Completing the square for a hindered plane rotor

(a) A plane rotor has H = −d²/dθ² + V with V = −(1/4) cos 2θ, on 2π-periodic functions and in units of its rotational constant. E₀ is its lowest energy. Bound E₀ from below by factorizing H, and from above by a trial state.
(b) As in (a), with V = −(1/2) cos 2θ.
(c) As in (a), with V = −2 cos 2θ.

Bounds are rounded outwards (lower ones down, upper ones up). Gaps, and the percentages by which bounds miss, come from the rounded numbers as printed.

(a) The ground state has no node, so work among states even in θ. With c = cos θ ∈ [−1, 1], V = 1/4 − c²/2.

For real W(θ), integrating ‖ψ′ + Wψ‖² by parts gives H = A†A + U, with A = d/dθ + W and U = V + W′ − W². As A†A ≥ 0, E₀ ≥ inf U, and a number lies under U if the difference can be written with no negative term.

With W = ac sin θ, U = a²c⁴ + (−a² + 2a − 1/2)c² + 1/4 − a, and inf U is largest near a = 0.246. For W = (c/4) sin θ,
  W′ = c²/2 − 1/4 and W² = c²/16 − c⁴/16
  U = c⁴/16 − c²/16
  U + 1/64 = c⁴/16 − c²/16 + 1/64 = (1/16)(c² − 1/2)² ≥ 0
so E₀ ≥ −1/64 > −0.01563.

Upper bound. The mean energy of any trial state is at least E₀. Take ψ = 1 + c²/8, so that ψ′ = −(c/4) sin θ. Averaging over the normalized measure, ⟨cⁿ⁺²⟩/⟨cⁿ⟩ = (n + 1)/(n + 2) and odd moments vanish, so ⟨c²⟩ = 1/2, ⟨c⁴⟩ = 3/8 and ⟨c⁶⟩ = 5/16. Then
  norm = ⟨c⁴/64 + c²/4 + 1⟩ = 3/512 + 1/8 + 1 = 579/512
  kinetic = ⟨−c⁴/16 + c²/16⟩ = −3/128 + 1/32 = 1/128
  potential = ⟨−c⁶/128 − 31c⁴/256 − 7c²/16 + 1/4⟩ = −5/2048 − 93/2048 − 7/32 + 1/4 = −17/1024
and E₀ ≤ (1/128 − 17/1024)/(579/512) = −3/386 < −0.00777.

So −0.01563 ≤ E₀ ≤ −0.00777, a gap of 3.2% of the zero-point energy (0.242). Numerically (uncertified) E₀ ≈ −0.007799. On the same scale the lower bound misses it by 3.2%, and the upper by 0.012%. In the numerical state, ⟨A†A⟩ makes up under 1% of E₀ + 1/64 and ⟨U + 1/64⟩ the rest.

(b) With c = cos θ ∈ [−1, 1], V = 1/2 − c².

With W = ac sin θ, U = a²c⁴ + (−a² + 2a − 1)c² + 1/2 − a, and inf U is largest near a = 0.475. For W = (c/2) sin θ,
  W′ = c² − 1/2 and W² = c²/4 − c⁴/4
  U = c⁴/4 − c²/4
  U + 1/16 = c⁴/4 − c²/4 + 1/16 = (1/4)(c² − 1/2)² ≥ 0
so E₀ ≥ −1/16 = −0.0625.

Upper bound. Take ψ = 1 + 3c²/10, so that ψ′ = −(3c/5) sin θ. Averaging over the normalized measure, ⟨cⁿ⁺²⟩/⟨cⁿ⟩ = (n + 1)/(n + 2) and odd moments vanish, so ⟨c²⟩ = 1/2, ⟨c⁴⟩ = 3/8 and ⟨c⁶⟩ = 5/16. Then
  norm = ⟨9c⁴/100 + 3c²/5 + 1⟩ = 27/800 + 3/10 + 1 = 1067/800
  kinetic = ⟨−9c⁴/25 + 9c²/25⟩ = −27/200 + 9/50 = 9/200
  potential = ⟨−9c⁶/100 − 111c⁴/200 − 7c²/10 + 1/2⟩ = −9/320 − 333/1600 − 7/20 + 1/2 = −69/800
and E₀ ≤ (9/200 − 69/800)/(1067/800) = −3/97 < −0.03092.

So −0.06250 ≤ E₀ ≤ −0.03092, a gap of 6.7% of the zero-point energy (0.469). Numerically (uncertified) E₀ ≈ −0.031039. On the same scale the lower bound misses it by 6.7%, and the upper by 0.025%. In the numerical state, ⟨A†A⟩ makes up under 1% of E₀ + 1/16 and ⟨U + 1/16⟩ the rest.

(c) With c = cos θ ∈ [−1, 1], V = 2 − 4c².

With W = ac sin θ, U = a²c⁴ + (−a² + 2a − 4)c² + 2 − a, and inf U is largest near a = 1.45. For W = (3c/2) sin θ,
  W′ = 3c² − 3/2 and W² = 9c²/4 − 9c⁴/4
  U = 9c⁴/4 − 13c²/4 + 1/2
  U + 27/40 = 9c⁴/4 − 13c²/4 + 47/40 = (9/4)(c² − 13/18)² + 1/720 ≥ 0
so E₀ ≥ −27/40 = −0.675.

With W = (bc³ + ac) sin θ, U = b²c⁸ + (2ab − b²)c⁶ + (a² − 2ab + 4b)c⁴ + (−a² + 2a − 3b − 4)c² + 2 − a, and inf U is largest near a = 2.06 and b = −0.563. For W = (61c/30 − 8c³/15) sin θ,
  W′ = −32c⁴/15 + 17c²/3 − 61/30 and W² = −64c⁸/225 + 184c⁶/75 − 1891c⁴/300 + 3721c²/900
  U = 64c⁸/225 − 184c⁶/75 + 417c⁴/100 − 2221c²/900 − 1/30
  U + 13/25 = (c² − 1/2)²[(1 − c²)(424/225 − 64c²/225) + 41/900] + c²/225 + 1/240 ≥ 0
so E₀ ≥ −13/25 = −0.52.

Upper bound. Take ψ = 1 + 3c²/2, so that ψ′ = −3c sin θ. Averaging over the normalized measure, ⟨cⁿ⁺²⟩/⟨cⁿ⟩ = (n + 1)/(n + 2) and odd moments vanish, so ⟨c²⟩ = 1/2, ⟨c⁴⟩ = 3/8 and ⟨c⁶⟩ = 5/16. Then
  norm = ⟨9c⁴/4 + 3c² + 1⟩ = 27/32 + 3/2 + 1 = 107/32
  kinetic = ⟨−9c⁴ + 9c²⟩ = −27/8 + 9/2 = 9/8
  potential = ⟨−9c⁶ − 15c⁴/2 + 2c² + 2⟩ = −45/16 − 45/16 + 1 + 2 = −21/8
and E₀ ≤ (9/8 − 21/8)/(107/32) = −48/107 < −0.44859.

A more flexible state does better. Take ψ = 1 + 6c²/5 + 2c⁴/5, so that ψ′ = (−8c³/5 − 12c/5) sin θ. With ⟨c⁸⟩ = 35/128 and ⟨c¹⁰⟩ = 63/256 as well,
  norm = ⟨4c⁸/25 + 24c⁶/25 + 56c⁴/25 + 12c²/5 + 1⟩ = 7/160 + 3/10 + 21/25 + 6/5 + 1 = 2707/800
  kinetic = ⟨−64c⁸/25 − 128c⁶/25 + 48c⁴/25 + 144c²/25⟩ = −7/10 − 8/5 + 18/25 + 72/25 = 13/10
  potential = ⟨−16c¹⁰/25 − 88c⁸/25 − 176c⁶/25 − 128c⁴/25 + 4c²/5 + 2⟩ = −63/400 − 77/80 − 11/5 − 48/25 + 2/5 + 2 = −71/25
and E₀ ≤ (13/10 − 71/25)/(2707/800) = −1232/2707 < −0.45511.

So −0.52000 ≤ E₀ ≤ −0.45511, a gap of 4.2% of the zero-point energy (1.54). Numerically (uncertified) E₀ ≈ −0.455139. On the same scale the lower bounds −0.67500 and −0.52000 miss it by 14% and 4.2%, and the upper bounds −0.44859 and −0.45511 by 0.43% and 0.0019%. In the numerical state, and for the last W, ⟨A†A⟩ makes up 2% of E₀ + 13/25 and ⟨U + 13/25⟩ the other 98%.